Bound states of a network with five attractive vertices and four leads

The wires are AB, AD, BC, BH, CE, DG, EF, EH, FI of length 1. Half-infinite leads start at A, C, D and F. A continuous ψ has the energy ∫ψ′² + Σαψ(vertex)², with α = −2 at B; α = −1 at D, G, H and I; α = 0 at C; α = 1 at A, E and F. Count the levels λ = −κ² below the continuum, and bound them.

Bounds on λ and κ are rounded outwards (lower ones down, upper ones up), and for the supersolution κ coth κℓ is rounded down and κ/sinh κℓ up. Percentages and factors come from the printed bounds, and are rounded up.

For given vertex values, named after the vertices, the least energy is approached with ψ linear on the wires and nearly constant on the leads:

3A² + B² + 2C² + D² + 4E² + 3F² + H² − 2AB − 2AD − 2BC − 2BH − 2CE − 2DG − 2EF − 2EH − 2FI
= 3(A − B/3 − D/3)² + 2(C − B/2 − E/2)² + (2/3)(D − B/2 − 3G/2)² − (3/2)(G + B/3)² + (1/6)(B − 3E − 6H)² − 5(H + 4E/5)² + (26/5)(E − 5F/26)² + (73/26)(F − 26I/73)² − (26/73)I².

With three negative squares, there are exactly three negative levels.

Cutting every wire at its midpoint lowers all levels, and forcing ψ = 0 at a vertex's neighbours raises the lowest. Either way, each attractive vertex is left at the centre of a star, whose κ solves one equation.

vertex | cut star | pinned star
B | κ[3 tanh(κ/2)] = 2, κ ≤ 1.223 | unbound: Σ1/ℓ = 3 ≥ 2
D | κ[1 + 2 tanh(κ/2)] = 1, κ ≤ 0.624 | unbound: Σ1/ℓ = 2 ≥ 1
G, I | κ[tanh(κ/2)] = 1, κ ≤ 1.544 | unbound: Σ1/ℓ = 1 ≥ 1
H | κ[2 tanh(κ/2)] = 1, κ ≤ 1.044 | unbound: Σ1/ℓ = 2 ≥ 1

So λ₁ ≥ −2.39. No pinned star binds, though the network does.

For given vertex values, the least energy plus κ²∫ψ² is a quadratic form. Its matrix Q has the diagonal α + κ×(leads) + Σκ coth κℓ and the off-diagonals −κ/sinh κℓ. At κ = 0.99, (κ coth κℓ, κ/sinh κℓ) is (1.307, 0.854) for ℓ = 1. Rounded down and applied to (5, 5, 2, 21, 2, 1, 59, 4, 3), Q gives

A: 4.604×5 − 0.854×(5 + 21) = 0.816
B: 1.921×5 − 0.854×(5 + 2 + 4) = 0.211
C: 3.604×2 − 0.854×(5 + 2) = 1.23
D: 2.604×21 − 0.854×(5 + 59) = 0.028
E: 4.921×2 − 0.854×(2 + 1 + 4) = 3.864
F: 4.604×1 − 0.854×(2 + 3) = 0.334
G: 0.307×59 − 0.854×21 = 0.179
H: 1.614×4 − 0.854×(5 + 2) = 0.478
I: 0.307×3 − 0.854×1 = 0.067

Such a positive vector with no negative row (a supersolution) makes Q positive semidefinite, so λ₁ ≥ −0.9801. In general Q has one negative pivot for each level below −κ². Take the pivots from A to I.

At κ = 0.985 they are 4.59, 1.75, 3.18, 2.42, 4.68, 4.44, 0.0020, 0.394, 0.136, and at 0.984 the negative one is H's −0.23, so −0.9703 ≤ λ₁ ≤ −0.9682.
At κ = 0.804 they are 4.22, 1.43, 2.65, 1.99, 4.31, 4.03, −0.199, 0.449, 4.6×10⁻⁵, and at 0.803 the negative ones are G's −0.20 and I's −0.00073, so −0.6465 ≤ λ₂ ≤ −0.6448.
At κ = 0.661 they are 3.94, 1.21, 2.23, 1.67, 4.03, 3.73, −0.377, −0.052, 0.0061, and at 0.66 the negative ones are G's −0.38, H's −0.056 and I's −0.0011, so −0.4370 ≤ λ₃ ≤ −0.4356.

Against those upper bounds, κ² of the deepest cut stars overstates the binding energies by at most a factor of 2.5, a factor of 3.7 and a factor of 3.5, and the supersolution, with κ set just above the numerical ground state's, overstates the first by at most 1.3%.

With R the inverse of the zero-energy form's matrix, changing one α by −1/Rᵥᵥ makes that form singular, and a level passes through zero.

vertex | α | Rᵥᵥ | the count becomes
A | 1 | 7/26 | 4 for α < −19/7 ≈ −2.71
B | −2 | −15/26 | 2 for α ≥ −4/15 ≈ −0.267
C | 0 | 3/13 | 4 for α < −13/3
D | −1 | 0 | 3 for every α
E | 1 | 5/26 | 4 for α < −21/5
F | 1 | 0 | 3 for every α
G | −1 | −19/26 | 2 for α ≥ 7/19 ≈ 0.368
H | −1 | −1/13 | 2 for α ≥ 12
I | −1 | −73/26 | 2 for α ≥ −47/73 ≈ −0.644